Lower bounds from smaller clusters, for charges (−2, −2, −1, +5) of masses (10, 10, 2, 1)

Four point charges move in continuous three-dimensional space, with H = Σ pᵢ²/2mᵢ + Σᵢ<ⱼ qᵢqⱼ/rᵢⱼ and ħ = 1. Particles 1 to 4 have charges −2, −2, −1, +5 and masses 10, 10, 2, 1. E is the bottom of the spectrum, at zero total momentum, with identical particles symmetric in space. Labels such as 14 name groups of particles. Bound E by splitting H.

Bounds are rounded outwards (lower ones down, upper ones up). Gaps, and percentages of them, come from the printed numbers.

If H is split into pieces, E is at least the sum of their ground energies. An attraction −g/r with kinetic energy νk²/2, where the momentum k is conjugate to the separation, has the ground energy −g²/(2ν). An isolated pair has ν = 1/mᵢ + 1/mⱼ:
attracting pairs | g | ν | energy alone
14, 24 | 10 | 1.1 | −45.45
34 | 5 | 1.5 | −25/3

Drop the repulsions (12, 13, 23) and divide each particle's kinetic energy equally among its attractions. Rounded down, the pairs get ν₁₄ = ν₂₄ = 13/30; ν₃₄ = 5/6, so E ≥ −½[2 × 100/(13/30) + 25/(5/6)] ≥ −245.77. Better, particle 4 gives 0.5 to 14 and 0.5 to 24. Then ν₁₄ = ν₂₄ = 0.6; ν₃₄ = 0.5, and E ≥ −½[2 × 100/0.6 + 25/0.5] ≥ −191.67.

At zero total momentum p₁ can be eliminated, and any combination Σcₙpₙ with cⱼ − cᵢ = 1 (and c₁ = 0) is conjugate to the separation of i and j. A semidefinite program picks
k₁₄ = 0.361p₂ + 0.308p₃ + p₄, ν₁₄ = 0.764
k₂₄ = −0.361p₂ − 0.054p₃ + 0.639p₄, ν₂₄ = 0.764
k₃₄ = −0.828p₃ + 0.172p₄, ν₃₄ = 0.766
To three decimals, Σνk² is 0.199p₂² + 0.6p₃² + 1.099p₄² + 0.2p₂·p₃ + 0.199p₂·p₄ + 0.2p₃·p₄, and twice the kinetic energy is 0.2p₂² + 0.6p₃² + 1.1p₄² + 0.2p₂·p₃ + 0.2p₂·p₄ + 0.2p₃·p₄. Unrounded, the latter minus the former is positive semidefinite. So E ≥ −½[2 × 100/0.764 + 25/0.766] ≥ −147.21.

A triple can also keep part of a repulsion. Each takes a positive part of the kinetic form, which fixes its three ν (rounded here, with their shares of the isolated values; the rest of each is spent in triples that lack that pair). Its energy is at least inf (hφ)/φ for its Hamiltonian h and any φ > 0 (Barta). Here log φ is a polynomial of 255 terms in compactified distances, and Bernstein expansions verify the infimum. With optimized shares:
124: potential −8.8/r₁₄ − 8.8/r₂₄ + 4/r₁₂, with ν₁₄ = 0.9584 (87%), ν₂₄ = 0.9584 (87%), ν₁₂ = 0.1380 (69%). Its pair 14 alone would have −40.40, and the triple is above −70.579.
134 (and likewise 234): potential −1.2/r₁₄ − 2.5/r₃₄ + 2/r₁₃, with ν₁₄ = 0.1148 (10%), ν₃₄ = 0.4526 (30%), ν₁₃ = 0.2245 (37%). Its pair 34 alone would have −6.905, and the triple is above −6.951.
So E ≥ −70.579 − 2 × 6.951 ≥ −84.49.

From above, 200 correlated Gaussians give E ≤ −83.07, in ball arithmetic. Relative to that energy:
pieces | E ≥ | gap | seconds
pairs, equal shares | −245.77 | 196% | –
pairs, tuned shares | −191.67 | 131% | –
pairs, mixed momenta | −147.21 | 77% | 0.02
triples | −84.49 | 1.7% | 59
Thus −84.49 ≤ E ≤ −83.07, from the row for triples. Triples close 98% of the gap that pairs leave.

The rest is uncertified. The triples' own trial energies add up to −84.24, so up to about 18% of their gap comes from bounding them, and the rest from the splitting. With the repulsions dropped, the best triples would give about −142. In the Gaussian state the repulsion is 30.2 (12) and 6.88 (13, 23), or 58% of the pairs' gap of 64.14. Each triple's mean in that state exceeds its bound. The last column is the loss, relative to |E|, of the best splitting without that triple and its copies.
triple | mean | excess, over all copies | loss without it
124 | −70.319 | 0.260 | 54%
134 (×2) | −6.380 | 1.142 | 19%

The relaxations' optimal ⟨1/r⟩, beside the Gaussian state's:
pairs | coupling | pairs' optimum | triples' optimum | Gaussians
12 | +4 | dropped | 7.3 | 7.56
13, 23 | +2 | dropped | 2.0 | 1.72
14, 24 | −10 | 13.1 | 9.7 | 9.73
34 | −5 | 6.53 | 2.5 | 1.75